Sums of squares for a spin-½ chain of period two with XZZ, YY and ZX terms

Each cell n ∈ ℤ has two spins ½, with Pauli matrices (Xₙ, Yₙ, Zₙ) and (X′ₙ, Y′ₙ, Z′ₙ), and

H = Σₙ [−XₙZ′ₙZₙ₊₁ − Y′ₙYₙ₊₁ + Z′ₙXₙ₊₁].

Bound the ground-state energy per cell, e, by writing H as a constant plus squares.

Bounds are rounded outwards (lower ones down, upper ones up), but values after ≈ are rounded to the nearest. Gaps come from the printed numbers.

Term by term, e ≥ −3. Anticommuting terms do better: (−X₁Z′₁Z₂ + Z′₁X₂)² = 2, which leaves −Y′₁Y₂, so e ≥ −√2 − 1 ≥ −2.415.

A square A†A has a nonnegative mean, and a Pauli string's lies in [−1, 1]. Write ≃ for equality once summed over translates.
A = 9 − 8Y′₁Y₂ − 4X₂Z′₂Z₃ has A†A = 161 − 144Y′₁Y₂ − 72X₂Z′₂Z₃ ≃ 161 − 144Y′₁Y₂ − 72X₁Z′₁Z₂.
B = 9 + 8Z′₁X₂ − 4X₁Z′₁Z₂ has B†B = 161 + 144Z′₁X₂ − 72X₁Z′₁Z₂.
The summand of H is then ≃ (1/144) A†A + (1/144) B†B − 161/72, so e ≥ −161/72 ≈ −2.2361.

Matrix-product states of bond dimension χ give e ≤ −2.201 (χ = 2), −2.215773 (χ = 4) and −2.215774 (χ = 8 to 32). From its unrounded means, the best has ⟨A†A⟩ = 1.464 and ⟨B†B⟩ = 1.464. With their weights these contribute 0.0102 + 0.0102 = 0.0204, which up to rounding is its excess over −161/72. The best product state found has −1.299038, which puts the correlation energy at about 0.916736. Gaps to −2.215774 below are fractions of that.

A semidefinite program finds the best squares built from all strings, of limited length, in a window of sites (ordered 1, 1′, 2, …), with leftover terms of H bounded by their size:

most factors | most sites spanned | window | strings | e ≥ | gap | time
1 | 1 | 4 | 13 | −3 | 86% | 0.01 s
1 | 1 | 12 | 37 | −3 | 86% | 0.01 s
2 | 2 | 4 | 40 | −2.415 | 22% | 0.02 s
2 | 2 | 10 | 112 | −2.2231 | 0.80% | 0.03 s
2 | 3 | 6 | 100 | −2.2201 | 0.47% | 0.03 s
3 | 3 | 4 | 112 | −2.415 | 22% | 0.02 s
3 | 3 | 6 | 208 | −2.21667 | 0.098% | 0.06 s
2 | 3 | 10 | 184 | −2.2200 | 0.46% | 0.06 s
3 | 3 | 8 | 304 | −2.215842 | 0.0074% | 0.1 s
3 | 3 | 12 | 496 | −2.215806 | 0.0035% | 0.1 s
3 | 4 | 6 | 397 | −2.21667 | 0.098% | 0.1 s
4 | 4 | 6 | 640 | −2.21667 | 0.098% | 0.2 s
4 | 4 | 8 | 1024 | −2.215819 | 0.0049% | 0.8 s

So −2.215806 ≤ e ≤ −2.215774. The lower bound comes from the row (3, 3, 12), by a separate certificate that is not printed. The row (3, 3, 12) falls from −2.215806 to −2.215829 when the squares may not use XₙY′ₙ anywhere, −2.215823 without XₙZ′ₙZₙ₊₁, −2.215818 without Z′ₙXₙ₊₁ and −2.215818 without XₙX′ₙXₙ₊₁. Dropping the identity, Y′ₙYₙ₊₁, Y′ₙZₙ₊₁ or Y′ₙZₙ₊₁Y′ₙ₊₁ alone costs at most 0.000010. Other strings, which it uses no more than these, were not tested.

uncertified mean | best row's optimum | trial state
XₙZ′ₙZₙ₊₁ | 0.381 | 0.380
Y′ₙYₙ₊₁ | 0.918 | 0.918
Z′ₙXₙ₊₁ | −0.918 | −0.918